Bounds on the spin states of a square of two-orbital ions with eight electrons

The cluster has eight orbitals and eight electrons, with model parameters in eV:
- ions A, B, C and D: orbitals a and b at ε = 0, with b raised by 0.5; U = 4, J = 0.8
Each atom has Σ εᵢnᵢ + U Σ nᵢ↑nᵢ↓, plus Kanamori's (U − 5J/2)nᵢnⱼ − 2J Sᵢ·Sⱼ + J(c†ᵢ↑c†ᵢ↓cⱼ↓cⱼ↑ + h.c.) for each pair of its orbitals. The hopping −t Σσ (c†ᵢσ cⱼσ + h.c.) has t = 0.8 for A(a)–B(a), B(a)–C(a), C(a)–D(a) and A(a)–D(a); t = 0.4 for A(b)–B(b), B(b)–C(b), C(b)–D(b) and A(b)–D(b).

E(S) is this finite model's lowest energy with total spin S, measured from 8.4 eV, the rounded minimum without hopping. Which spin is lowest, and how much of the Hilbert space does a proof need?

Bounds are rounded outwards (lower ones down, upper ones up, after a tiny safety margin that can shift even round values). Unless stated otherwise, differences and percentages come from the printed numbers.

Write n(s) for an atom with n electrons and spin s. The atomic multiplets used below are
- A, B, C and D: 1(1/2) at 0 and 0.5; 2(1) at 2.1; 2(0) at 3.557, 3.7 and 5.443; 3(1/2) at 8.5 and 9

Sort the states of spin S into classes by the multiplet on each atom, merging classes that differ by a symmetry of the bond pattern. If a state's parts have lengths xₖ, then ⟨H⟩ ≥ Σ fₖxₖ² − 2Σ τₖₗxₖxₗ, where fₖ is class k's atomic energy and τₖₗ, for l < k, is the norm of the hopping between two classes. So this comparison matrix's lowest eigenvalue bounds E(S) from below. H also conserves the parity of the electron count in each of {A(a), B(a), C(a), D(a)} and {A(b), B(b), C(b), D(b)}, so each parity sector can have its own matrix, and E(S) is at least the least of their bounds. Numerically a lowest state lies in (even, even) for S = 0 and 3. There the matrix has 133 classes for S = 0 and six classes for S = 3, of which the table lists the main ones.

class | A B C D | f | τ to earlier rows, S = 0 | τ to earlier rows, S = 3 | x² at the bound, S = 0 | true weight
1 | 2(1) 2(1) 2(1) 2(1) | 0 | – | – | 0.384 | 0.750
2 | 2(1) 2(1) 2(1) 2(0) | 1.6 | – | – | 0.104 | <10⁻⁵
3 | 2(1) 2(1) 2(0) 2(0) | 2.914 | – | no such state | 0.010 | 0.004
4 | 2(1) 2(1) 2(0) 2(0) | 3.2 | – | no such state | 0.022 | 0.007
5 | 2(1) 2(1) 2(0) 2(0) | 4.8 | – | no such state | 0.012 | 0.001
6 | 3(1/2) 2(1) 1(1/2) 2(1) | 4.8 | – | – | 0.027 | <10⁻⁵
7 | 3(1/2) 2(1) 2(1) 1(1/2) | 8.5 + 2.1 + 2.1 + 0.5 − 8.4 = 4.8 | 2.53 to 1, 1.60 to 2, 0.339 to 3, 0.800 to 4, 0.566 to 5, 1.96 to 6 | 1.60 to 1, 1.60 to 2, 2.26 to 6 | 0.213 | 0.164
8 | 3(1/2) 2(1) 2(1) 1(1/2) | 9 + 2.1 + 2.1 − 8.4 = 4.8 | 1.26 to 1, 0.800 to 2, 0.678 to 3, 0.400 to 4, 1.13 to 5 | 0.800 to 1, 0.800 to 2 | 0.072 | 0.054
9 | 3(1/2) 2(0) 2(1) 1(1/2) | 6.4 | 1.13 to 2, 0.800 to 4, 0.800 to 6 | no such state | 0.015 | 0.00004
10 | 3(1/2) 2(1) 1(1/2) 2(0) | 6.4 | 1.39 to 7, 0.800 to 9 | no such state | 0.013 | 0.004
11 | 3(1/2) 2(1) 2(0) 1(1/2) | 6.4 | 1.13 to 2, 0.800 to 4, 0.800 to 6, 0.800 to 10 | no such state | 0.015 | 0.00004
12 | 3(1/2) 1(1/2) 3(1/2) 1(1/2) | 8.5 + 0.5 + 8.5 + 0.5 − 8.4 = 9.6 | 1.88 to 7, 0.980 to 9, 0.980 to 11 | no such state | 0.011 | <10⁻⁵
13 | 3(1/2) 3(1/2) 1(1/2) 1(1/2) | 9.6 | 1.39 to 7, 0.800 to 9, 0.800 to 11 | no such state | 0.006 | 0.003
14 | 3(1/2) 1(1/2) 3(1/2) 1(1/2) | 9 + 0.5 + 8.5 − 8.4 = 9.6 | 0.490 to 7, 0.980 to 8, 0.283 to 9, 0.283 to 11 | no such state | 0.007 | 0.001
the rest | … | … | … | … | 0.089 | 0.012

With their entries unrounded, the whole matrices' lowest eigenvalues are at least −2.432 and −0.885. Next, keep all states below a cut in f. Alone they give an upper bound. Keeping their coupling to the rest, whose own block is replaced by floors from its comparison matrix, gives a lower bound. For S = 0 the cuts keep 3, 17, 212, 993 and 1590 of 1764 states. The last row is a verified diagonalization, and the others took 80 s in all.

method | E(0) | E(1) | E(2) | E(3)
classes by charge alone | ≥ −2.968 | ≥ −2.616 | ≥ −2.031 | ≥ −1.139
classes by multiplet | ≥ −2.432 | ≥ −2.425 | ≥ −1.854 | ≥ −0.885
classes by multiplet and parity | ≥ −2.432 | ≥ −2.425 | ≥ −1.854 | ≥ −0.885
cut at 1 eV | [−2.432, 0.001] | [−2.425, 0.001] | [−1.854, 0.001] | [−0.885, 0.001]
cut at 3 eV | [−2.432, 0.001] | [−2.425, 0.001] | [−1.854, 0.001] | [−0.885, 0.001]
cut at 6 eV | [−1.884, −1.352] | [−1.754, −1.268] | [−1.242, −1.089] | [−0.778, −0.777]
cut at 10 eV | [−1.539, −1.478] | [−1.427, −1.375] | [−1.183, −1.155] | [−0.778, −0.777]
cut at 16 eV | [−1.521, −1.519] | [−1.412, −1.410] | [−1.180, −1.179] | [−0.778, −0.777]
all states | [−1.5201, −1.5200] | [−1.4115, −1.4114] | [−1.1799, −1.1798] | [−0.7773, −0.7772]

For S = 0 the multiplet bound in the sector shown misses the last row's upper end by 0.912 eV, or 60% of |E(0)|, which measures the gain from hopping. Making the true state's couplings between classes all negative accounts for 7% of the unrounded slack; that part is interference around loops of classes. The ground state is a singlet, as the same diagonalization puts the spins not shown at or above −0.01 eV, and the triplet is 108.5 to 108.7 meV higher. Given its upper bound, the rows down to the cut at 10 eV already exclude the other spins shown.

With every hopping scaled, the bound by multiplet and parity and a numerical eigenvector give these brackets.

factor | E(0) | E(1) | E(2) | E(3) | width/|E(0)|
0.25 | [−0.1083, −0.1035] | [−0.0976, −0.0934] | [−0.0759, −0.0731] | [−0.04288, −0.04218] | 4.6%
0.5 | [−0.483, −0.406] | [−0.440, −0.370] | [−0.343, −0.294] | [−0.186, −0.174] | 19%
1.5 | [−5.612, −3.104] | [−5.805, −2.936] | [−4.413, −2.572] | [−2.081, −1.841] | 81%
2 | [−9.280, −4.964] | [−9.629, −4.762] | [−7.317, −4.331] | [−3.514, −3.179] | 87%